Ground-state positivity for a multi-spin Ising model in a transverse field on a sawtooth ring of three triangles

Each site has a spin ½ with Pauli matrices X, Y, Z, and a string is a product of these. Without a trial state, bound ⟨O⟩ from below in every ground state, for
  (a) H = −2Z₁Z₂Z₃ − 2Z₁Z₃Z₅ − 4Z₁Z₅Z₆ − 4Z₃Z₄Z₅ − X₁ − 5X₂ − X₃ − 4X₄ − 5X₅ − 4X₆
    O = Z₃Z₄Z₅
  (b) H = 2Z₁Z₂Z₃ + Z₁Z₃Z₅ + 2Z₁Z₅Z₆ + 2Z₃Z₄Z₅ − 3X₁ − 3X₂ − 3X₃ − 3X₄ − 3X₅ − 3X₆
    O = X₅
  (c) H = −3Z₁Z₂Z₃ + 3Z₁Z₃Z₅ − 3Z₁Z₅Z₆ − 3Z₃Z₄Z₅ − X₁ − 2X₂ − X₃ − 2X₄ − X₅ − 2X₆
    O = Z₁Z₂Z₃

Lower bounds are rounded down. Percentages come from the rounded numbers as printed.

(a) No operator A can lower a ground state's energy E₀, so ⟨A†[H, A]⟩ = ⟨A†(H − E₀)A⟩ ≥ 0. Write Re for the Hermitian part. Squares have nonnegative means in any state. Take
  A₁ = 3X₄ + iZ₃Y₄Z₅
    [H, A₁] = −24iZ₃Y₄Z₅ − 8X₄ − 2Y₃Y₄Z₅ + 8Z₃Z₄Z₅ − 10Z₃Y₄Y₅
    Re(A₁†[H, A₁]) = −48 + 80Z₃Z₄Z₅ + 2X₃ + 8X₄ + 10X₅
  A₂ = 2Y₃ − iX₃Z₄Z₅ − Y₃X₄ − Y₃X₅
    A₂†A₂ = 7 − 4Z₃Z₄Z₅ − 4X₄ − 4X₅ + 2X₄X₅
Let W = Re(A₁†[H, A₁]) + 2A₂†A₂, and compare it with O term by term:
operator | coefficient in W | in 72·O
Z₃Z₄Z₅ | 80 + 2·(−4) = 72 | 72
X₃ | 2 | 0
X₄ | 8 + 2·(−4) = 0 | 0
X₅ | 10 + 2·(−4) = 2 | 0
X₄X₅ | 2·2 = 4 | 0
1 | −48 + 2·7 = −34 | 0
So 72·O = W + 34 − 2X₃ − 2X₅ − 4X₄X₅. As ⟨W⟩ ≥ 0 and no string's mean exceeds 1 in size, ⟨O⟩ ≥ (34 − 2 − 2 − 4)/72 = 13/36 ≥ 0.3611.

Numerically (uncertified) the mean is 0.429, of which the bound proves 84%.

(b) Take
  A₁ = 2Z₅ − iY₅
    [H, A₁] = −2Z₁Z₃X₅ − 4Z₁X₅Z₆ − 4Z₃Z₄X₅ + 12iY₅ − 6Z₅
    Re(A₁†[H, A₁]) = −24 − 2Z₁Z₃Z₅ − 4Z₁Z₅Z₆ − 4Z₃Z₄Z₅ + 30X₅
  A₂ = 6Z₅ − 3iY₅ + Z₁Z₃ + 2Z₁Z₆ + 2Z₃Z₄
    A₂†A₂ = 54 − 36X₅ + 12Z₁Z₃Z₅ + 24Z₁Z₅Z₆ + 24Z₃Z₄Z₅ + 4Z₃Z₆ + 4Z₁Z₄ + 8Z₁Z₃Z₄Z₆
Let W = 6Re(A₁†[H, A₁]) + A₂†A₂:
operator | in W | in 144·O
X₅ | 6·30 − 36 = 144 | 144
Z₁Z₃Z₅ | 6·(−2) + 12 = 0 | 0
Z₁Z₅Z₆ | 6·(−4) + 24 = 0 | 0
Z₃Z₄Z₅ | 6·(−4) + 24 = 0 | 0
Z₃Z₆ | 4 | 0
Z₁Z₄ | 4 | 0
Z₁Z₃Z₄Z₆ | 8 | 0
1 | 6·(−24) + 54 = −90 | 0
So 144·O = W + 90 − 4Z₃Z₆ − 4Z₁Z₄ − 8Z₁Z₃Z₄Z₆. Thus ⟨O⟩ ≥ (90 − 4 − 4 − 8)/144 = 37/72 ≥ 0.5138.

Numerically the mean is 0.943, of which the bound proves 54%.

(c) Take
  A₁ = 9X₂ + 5iZ₁Y₂Z₃
    [H, A₁] = −54iZ₁Y₂Z₃ − 30X₂ − 10Y₁Y₂Z₃ + 20Z₁Z₂Z₃ − 10Z₁Y₂Y₃
    Re(A₁†[H, A₁]) = −540 + 636Z₁Z₂Z₃ + 50X₁ + 100X₂ + 50X₃
  A₂ = 1 − 5X₁ − 3iY₁Z₂Z₃ + 2X₁X₂ + X₁X₃
    A₂†A₂ = 40 − 30Z₁Z₂Z₃ − 10X₁ − 20X₂ − 10X₃ + 4X₁X₂ + 2X₁X₃ + 4X₂X₃
Let W = Re(A₁†[H, A₁]) + 5A₂†A₂:
operator | in W | in 486·O
Z₁Z₂Z₃ | 636 + 5·(−30) = 486 | 486
X₁ | 50 + 5·(−10) = 0 | 0
X₂ | 100 + 5·(−20) = 0 | 0
X₃ | 50 + 5·(−10) = 0 | 0
X₁X₂ | 5·4 = 20 | 0
X₁X₃ | 5·2 = 10 | 0
X₂X₃ | 5·4 = 20 | 0
1 | −540 + 5·40 = −340 | 0
So 486·O = W + 340 − 20X₁X₂ − 10X₁X₃ − 20X₂X₃. Thus ⟨O⟩ ≥ (340 − 20 − 10 − 20)/486 = 145/243 ≥ 0.5967.

Numerically the mean is 0.770, of which the bound proves 77%.